The minimal polynomial of an Ising–XXZ model on an open chain of three sites

Each site has a spin ½ with Pauli matrices X, Y, Z, and a string is a product of these. Without writing a matrix, find the lowest eigenvalue E₀ of
  (a) H = 3Z₁Z₂ + 3Z₂Z₃ + 2X₂X₃ + 2Y₂Y₃
  (b) H = −3Z₁Z₂ − 3Z₂Z₃ + 4X₂X₃ + 4Y₂Y₃
  (c) H = −3Z₁Z₂ − Z₂Z₃ + X₂X₃ + Y₂Y₃
  (d) H = −2Z₁Z₂ − Z₂Z₃ + 2X₁X₂ + 2Y₁Y₂

(a) In H², only commuting pairs leave cross terms:
  2(3Z₁Z₂)(3Z₂Z₃) = 18Z₁Z₃
  2(3Z₂Z₃)(2X₂X₃) = −12Y₂Y₃
  2(3Z₂Z₃)(2Y₂Y₃) = −12X₂X₃
  2(2X₂X₃)(2Y₂Y₃) = −8Z₂Z₃
Multiplying on,
  H² = 26 + 18Z₁Z₃ − 12Y₂Y₃ − 12X₂X₃ − 8Z₂Z₃
  H³ = −72 + 132Z₁Z₂ + 180Z₂Z₃ + 104X₂X₃ + 104Y₂Y₃ − 24Z₁Z₃
  H⁴ = 1352 + 936Z₁Z₃ − 816Y₂Y₃ − 816X₂X₃ − 704Z₂Z₃ − 288Z₁Z₂

Try H⁴ = a + bH + cH² + dH³. Four of the coefficients require
  Z₁Z₂: 3b + 132d = −288
  Z₁Z₃: 18c − 24d = 936
  constant: a + 26c − 72d = 1352
  Z₂Z₃: 3b − 8c + 180d = −704
The only solution is a = 0, b = −96, c = 52, d = 0, and it fits every string. No lower degree works, so the eigenvalues are exactly the roots of x⁴ − 52x² + 96x = x(x − 6)(x − 2)(x + 8). The lowest root is −8.

Dividing out that root leaves q(x) = x³ − 8x² + 12x, with q(E₀) = −1120, and the projector on the lowest level is
  q(H)/q(E₀) = (1/4)[1 − (3/5)Z₁Z₂ − Z₂Z₃ − (4/5)X₂X₃ − (4/5)Y₂Y₃ + (3/5)Z₁Z₃].
Its trace is 8·(1/4) = 2, the number of ground states, and each coefficient in the bracket is that string's mean over them. As a check, ⟨H⟩ = 3·(−3/5) + 3·(−1) + 2·(−4/5) + 2·(−4/5) = −8.

(b) The cross terms are
  2(−3Z₁Z₂)(−3Z₂Z₃) = 18Z₁Z₃
  2(−3Z₂Z₃)(4X₂X₃) = 24Y₂Y₃
  2(−3Z₂Z₃)(4Y₂Y₃) = 24X₂X₃
  2(4X₂X₃)(4Y₂Y₃) = −32Z₂Z₃
Multiplying on,
  H² = 50 + 18Z₁Z₃ + 24Y₂Y₃ + 24X₂X₃ − 32Z₂Z₃
  H³ = 288 − 204Z₁Z₂ − 396Z₂Z₃ + 400X₂X₃ + 400Y₂Y₃ + 96Z₁Z₃
  H⁴ = 5000 + 1800Z₁Z₃ + 3936Y₂Y₃ + 3936X₂X₃ − 4352Z₂Z₃ − 1152Z₁Z₂

Try H⁴ = a + bH + cH² + dH³. Four of the coefficients require
  Z₁Z₂: −3b − 204d = −1152
  Z₁Z₃: 18c + 96d = 1800
  constant: a + 50c + 288d = 5000
  Z₂Z₃: −3b − 32c − 396d = −4352
The only solution is a = 0, b = 384, c = 100, d = 0, which fits every string and gives x⁴ − 100x² − 384x = x(x + 6)(x² − 6x − 64). The factor x² − 6x − 64 first vanishes at 3 − √73 ≈ −5.54. The lowest root is −6.

Now q(x) = x³ − 6x² − 64x, with q(E₀) = −48, and
  q(H)/q(E₀) = (1/4)[1 + Z₁Z₂ + Z₂Z₃ + Z₁Z₃].
Its trace is 8·(1/4) = 2. As a check, ⟨H⟩ = −3 − 3 = −6.

(c) The cross terms are
  2(−3Z₁Z₂)(−Z₂Z₃) = 6Z₁Z₃
  2(−Z₂Z₃)(X₂X₃) = 2Y₂Y₃
  2(−Z₂Z₃)(Y₂Y₃) = 2X₂X₃
  2(X₂X₃)(Y₂Y₃) = −2Z₂Z₃
Multiplying on,
  H² = 12 + 6Z₁Z₃ + 2Y₂Y₃ + 2X₂X₃ − 2Z₂Z₃
  H³ = 6 − 42Z₁Z₂ − 34Z₂Z₃ + 16X₂X₃ + 16Y₂Y₃ + 6Z₁Z₃
  H⁴ = 192 + 144Z₁Z₃ + 56Y₂Y₃ + 56X₂X₃ − 56Z₂Z₃ − 24Z₁Z₂

Try H⁴ = a + bH + cH² + dH³. Four of the coefficients require
  Z₁Z₂: −3b − 42d = −24
  Z₁Z₃: 6c + 6d = 144
  constant: a + 12c + 6d = 192
  Z₂Z₃: −b − 2c − 34d = −56
The only solution is a = −96, b = 8, c = 24, d = 0, which fits every string and gives x⁴ − 24x² − 8x + 96 = (x − 2)(x + 4)(x² − 2x − 12). The factor x² − 2x − 12 first vanishes at 1 − √13 ≈ −2.61. The lowest root is −4.

Now q(x) = x³ − 4x² − 8x + 24, with q(E₀) = −72, and
  q(H)/q(E₀) = (1/4)[1 + Z₁Z₂ + Z₂Z₃ + Z₁Z₃].
Its trace is 8·(1/4) = 2. As a check, ⟨H⟩ = −3 − 1 = −4.

(d) The cross terms are
  2(−2Z₁Z₂)(−Z₂Z₃) = 4Z₁Z₃
  2(−2Z₁Z₂)(2X₁X₂) = 8Y₁Y₂
  2(−2Z₁Z₂)(2Y₁Y₂) = 8X₁X₂
  2(2X₁X₂)(2Y₁Y₂) = −8Z₁Z₂
Multiplying on,
  H² = 13 + 4Z₁Z₃ + 8Y₁Y₂ + 8X₁X₂ − 8Z₁Z₂
  H³ = 48 − 62Z₁Z₂ − 21Z₂Z₃ + 58X₁X₂ + 58Y₁Y₂ + 8Z₁Z₃
  H⁴ = 377 + 104Z₁Z₃ + 336Y₁Y₂ + 336X₁X₂ − 336Z₁Z₂ − 64Z₂Z₃

Try H⁴ = a + bH + cH² + dH³. Four of the coefficients require
  Z₂Z₃: −b − 21d = −64
  Z₁Z₃: 4c + 8d = 104
  constant: a + 13c + 48d = 377
  Z₁Z₂: −2b − 8c − 62d = −336
The only solution is a = 39, b = 64, c = 26, d = 0, which fits every string and gives x⁴ − 26x² − 64x − 39 = (x + 1)(x + 3)(x² − 4x − 13). The factor x² − 4x − 13 first vanishes at 2 − √17 ≈ −2.12. The lowest root is −3.

Now q(x) = x³ − 3x² − 17x − 13, with q(E₀) = −16, and
  q(H)/q(E₀) = (1/4)[1 + Z₁Z₂ + Z₂Z₃ + Z₁Z₃].
Its trace is 8·(1/4) = 2. As a check, ⟨H⟩ = −2 − 1 = −3.